From D towards DQG, one inequality at a time: HSiNH⁺ with Si–N at 2.2 Å, (6e, 6o)

The model geometry is linear, with these bond lengths in Å: Si–N 1.51; N–H1 1.01; Si–H2 1.47. From there Si–N is set to 2.2 Å, the pieces moving rigidly. H is the Coulomb Hamiltonian of 6 electrons in the 6 natural orbitals of a ¹A₁ CASSCF/cc-pVDZ solution, with 8 inner orbitals (6 a₁, 1 b₁, 1 b₂) kept full. This finite model is defined by its integrals in double precision, and its lower bounds say nothing about the continuum.

Orbitals (C2v labels; main atomic weights):
1 (a₁): σ(Si–N); N 2p 43%, Si 3p 21%, N 2s 19%
2 (b₁), 3 (b₂): π(Si–N); N 2p 66%, Si 3p 33%
4 (b₁), 5 (b₂): π*(Si–N); Si 3p 65%, N 2p 33%
6 (a₁): σ*(Si–N); Si 3s 30%, Si 3p 29%, N 2p 19%

The determinant Φ with occupations |222000⟩ lies at −343.8727 hartree. E is H's lowest singlet eigenvalue, in millihartree (mEh) from there, and −E will be called the correlation energy. Starting from the D lower bound, how much does each short violated inequality of type Q or G buy?

Energy bounds are rounded outwards (lower ones down, upper ones up). The gaps and percentages that follow come from the printed numbers.

⟨H⟩ is linear in the one- and two-electron density matrices (the moments), so its minimum under conditions that every state obeys is a lower bound, here certified in interval arithmetic. The minimizing moments are called the optimum. With annihilators a, occupations n = a†a and their total N, ⟨B†B⟩ ≥ 0 for any linear combination B of monomials aa (D), a†a† (Q) or a†a (G). The moments are spin-invariant, and obey the sum rules ⟨X(N − 6)⟩ = ⟨XS_z⟩ = 0 for X = 1 or a†a.

Full CI (55 ¹A₁ functions) gives a state Ψ with the leading weights |222000⟩ 0.722, |202200⟩ 0.058, |220020⟩ 0.058, |211110⟩ 0.051, |112101⟩ 0.028, |121011⟩ 0.028 and occupations 1.887, 1.749, 1.749, 0.244, 0.244, 0.129. Ψ proves E ≤ −223.31 and is numerically exact, so a lower bound's gap to that is its own slack. D gives E ≥ −1584.2, a gap of 609% of the correlation energy, and DQG gives E ≥ −241.25 (8.0%, in 0.03 s). Each step below finds a few monomials that expose a violation in the last optimum, imposes the condition on all their combinations (a small block of its matrix), and minimizes again. Progress is given as a share of the way from D to DQG. Moments are uncertified, and those of the D optimum include the occupations 2.265, 0.892, 0.892, 0.372, 0.372, 1.207.

Step 1. The optimum violates G on orbital 1 [σ(Si–N)]. For B = a†₁↑a₁↓, B†B = (1−n₁↑)n₁↓ = n₁↓ − n₁↑n₁↓ has the mean 0.035 in Ψ, but −0.882 in that optimum. Then E ≥ −1561.8, up by 22.4, and 1.7% of the way.

Step 2. The optimum violates Q on orbitals 1 [σ(Si–N)] and 6 [σ*(Si–N)]. Take B₁ = a†₆↑a†₆↓ and B₂ = a†₁↑a†₁↓.
rounded mean of | Ψ | after step 1
B₁†B₁ = (1−n₆↑)(1−n₆↓) = 1 − n₆↑ − n₆↓ + n₆↑n₆↓ | 0.900 | 0.142
B₂†B₂ = (1−n₁↑)(1−n₁↓) = 1 − n₁↑ − n₁↓ + n₁↑n₁↓ | 0.021 | −0.020
B₁†B₂ = a₆↓a₆↑a†₁↑a†₁↓ = a†₁↑a†₁↓a₆↓a₆↑ | −0.134 | −0.622
The last column's −0.020 for B₂ is already impossible, and the cross term makes it worse. For B = B₁ + B₂, ⟨B†B⟩ = 0.142 − 0.020 − 2×0.622 = −1.122, against 0.653 in Ψ. Then E ≥ −1480.6, up by 81.2, and 7.7% of the way.

Step 3. The optimum violates Q on orbitals 1 [σ(Si–N)] and 6 [σ*(Si–N)]. For B = a†₁↑a†₆↑, B†B = (1−n₁↑)(1−n₆↑) = 1 − n₁↑ − n₆↑ + n₁↑n₆↑ has the mean 0.013 in Ψ, but −0.440 in that optimum. Then E ≥ −1459.3, up by 21.3, and 9.3% of the way.

Step 4. The optimum violates G on orbitals 1 [σ(Si–N)] and 2 [π(Si–N)]. Take B₁ = a†₂↓a₁↓ and B₂ = a†₁↑a₂↑.
rounded mean of | Ψ | after step 3
B₁†B₁ = n₁↓(1−n₂↓) = n₁↓ − n₁↓n₂↓ | 0.117 | 0.184
B₂†B₂ = (1−n₁↑)n₂↑ = n₂↑ − n₁↑n₂↑ | 0.048 | −0.188
B₁†B₂ = a†₁↓a₂↓a†₁↑a₂↑ = a†₁↑a†₁↓a₂↓a₂↑ | 0.012 | −0.731
The last column's −0.188 for B₂ is already impossible, and the cross term makes it worse. For B = B₁ + B₂, ⟨B†B⟩ = 0.184 − 0.188 − 2×0.731 = −1.466, against 0.189 in Ψ. Then E ≥ −1453.3, up by 6.0, and 9.7% of the way.

Step 5. The optimum violates G on orbitals 1 [σ(Si–N)] and 3 [π(Si–N)]. Take B₁ = a†₃↑a₁↓ and B₂ = a†₁↑a₃↓.
rounded mean of | Ψ | after step 4
B₁†B₁ = n₁↓(1−n₃↑) = n₁↓ − n₁↓n₃↑ | 0.102 | 0.237
B₂†B₂ = (1−n₁↑)n₃↓ = n₃↓ − n₁↑n₃↓ | 0.033 | 0.124
B₁†B₂ = a†₁↓a₃↑a†₁↑a₃↓ = −a†₁↑a†₁↓a₃↓a₃↑ | −0.012 | 0.978
In the last column the cross term's size exceeds the Cauchy–Schwarz limit √(0.237×0.124) = 0.171. For B = B₁ − B₂, ⟨B†B⟩ = 0.237 + 0.124 − 2×0.978 = −1.595, against 0.159 in Ψ. Then E ≥ −1416.0, up by 37.3, and 13% of the way.

Step 6. The optimum violates G on orbitals 1 [σ(Si–N)] and 3 [π(Si–N)]. Take B₁ = a†₁↑a₁↓ and B₂ = a†₃↑a₃↓.
rounded mean of | Ψ | after step 5
B₁†B₁ = (1−n₁↑)n₁↓ = n₁↓ − n₁↑n₁↓ | 0.035 | 0.068
B₂†B₂ = (1−n₃↑)n₃↓ = n₃↓ − n₃↑n₃↓ | 0.045 | −0.173
B₁†B₂ = a†₁↓a₁↑a†₃↑a₃↓ = a†₁↓a†₃↑a₃↓a₁↑ | −0.016 | 0.615
The last column's −0.173 for B₂ is already impossible, and the cross term makes it worse. For B = B₁ − B₂, ⟨B†B⟩ = 0.068 − 0.173 − 2×0.615 = −1.335, against 0.112 in Ψ. Then E ≥ −1397.2, up by 18.8, and 14% of the way.

Step 7. The optimum violates G on orbitals 1 [σ(Si–N)], 2 [π(Si–N)], 4 [π*(Si–N)] and 6 [σ*(Si–N)]. Take B₁ = a†₁↑a₆↑ and B₂ = a†₂↓a₄↓.
rounded mean of | Ψ | after step 6
B₁†B₁ = (1−n₁↑)n₆↑ = n₆↑ − n₁↑n₆↑ | 0.043 | 0.034
B₂†B₂ = (1−n₂↓)n₄↓ = n₄↓ − n₂↓n₄↓ | 0.104 | −0.165
B₁†B₂ = a†₆↑a₁↑a†₂↓a₄↓ = −a†₂↓a†₆↑a₄↓a₁↑ | −0.012 | 0.514
The last column's −0.165 for B₂ is already impossible, and the cross term makes it worse. For B = B₁ − B₂, ⟨B†B⟩ = 0.034 − 0.165 − 2×0.514 = −1.159, against 0.171 in Ψ. Then E ≥ −1382.7, up by 14.5, and 15% of the way.

Step 8. The optimum violates G on orbitals 1 [σ(Si–N)], 3 [π(Si–N)], 5 [π*(Si–N)] and 6 [σ*(Si–N)]. Take B₁ = a†₅↓a₆↓ and B₂ = a†₃↑a₁↑.
rounded mean of | Ψ | after step 7
B₁†B₁ = (1−n₅↓)n₆↓ = n₆↓ − n₅↓n₆↓ | 0.055 | −0.006
B₂†B₂ = n₁↑(1−n₃↑) = n₁↑ − n₁↑n₃↑ | 0.117 | −0.154
B₁†B₂ = a†₆↓a₅↓a†₃↑a₁↑ = a†₃↑a†₆↓a₅↓a₁↑ | −0.039 | −0.926
The last column's −0.154 for B₂ is already impossible, and the cross term makes it worse. For B = B₁ + B₂, ⟨B†B⟩ = −0.006 − 0.154 − 2×0.926 = −2.012, against 0.094 in Ψ. Then E ≥ −1333.6, up by 49.1, and 19% of the way.

Step 9. The optimum violates G on orbitals 1 [σ(Si–N)] and 5 [π*(Si–N)]. For B = a†₁↑a₅↓, B†B = (1−n₁↑)n₅↓ = n₅↓ − n₁↑n₅↓ has the mean 0.018 in Ψ, but −0.317 in that optimum. Then E ≥ −1332.2, up by 1.4, and 19% of the way.

Step 10. The optimum violates G on orbitals 1 [σ(Si–N)], 2, 3 [π(Si–N)], 4, 5 [π*(Si–N)] and 6 [σ*(Si–N)]. Take B₁ = a†₄↑a₂↑, B₂ = a†₃↓a₅↓ and B₃ = a†₁↑a₆↑.
rounded mean of | Ψ | after step 9
B₁†B₁ = n₂↑(1−n₄↑) = n₂↑ − n₂↑n₄↑ | 0.856 | 0.466
B₂†B₂ = (1−n₃↓)n₅↓ = n₅↓ − n₃↓n₅↓ | 0.104 | 0.281
B₃†B₃ = (1−n₁↑)n₆↑ = n₆↑ − n₁↑n₆↑ | 0.043 | 0.252
B₁†B₂ = a†₂↑a₄↑a†₃↓a₅↓ = a†₂↑a†₃↓a₅↓a₄↑ | 0.124 | 0.416
B₁†B₃ = a†₂↑a₄↑a†₁↑a₆↑ = −a†₁↑a†₂↑a₆↑a₄↑ | 0.021 | 0.483
B₂†B₃ = a†₅↓a₃↓a†₁↑a₆↑ = −a†₁↑a†₅↓a₆↑a₃↓ | 0.012 | −0.357
For B = B₁ − B₂ − B₃, the last column gives ⟨B†B⟩ = 0.466 + 0.281 + 0.252 − 2×0.416 − 2×0.483 − 2×0.357 = −1.513, against 0.737 in Ψ. Then E ≥ −1308.5, up by 23.7, and 21% of the way.

Some later steps, taken in the same way:
step | type | the block's lowest eigenvalue | E ≥ | of the way | gap over −E
15 | G | −0.18 | −1287.2 | 22% | 476%
20 | G | −0.18 | −1255.4 | 24% | 462%
30 | G | −0.16 | −1127.8 | 34% | 405%
40 | G | −0.071 | −1089.6 | 37% | 388%

At step 10, withdrawing the block of step 1, 2, 3, 4, 5, 6, 7, 8, 9 or 10 would cost under 0.1, 45.2, 6.5, 28.2, 30.2, 14.5, 31.8, 23.6, under 0.1 or 23.7 mEh. After step 40, the whole matrices still have an eigenvalue of −0.12 in Q and −1.7 in G.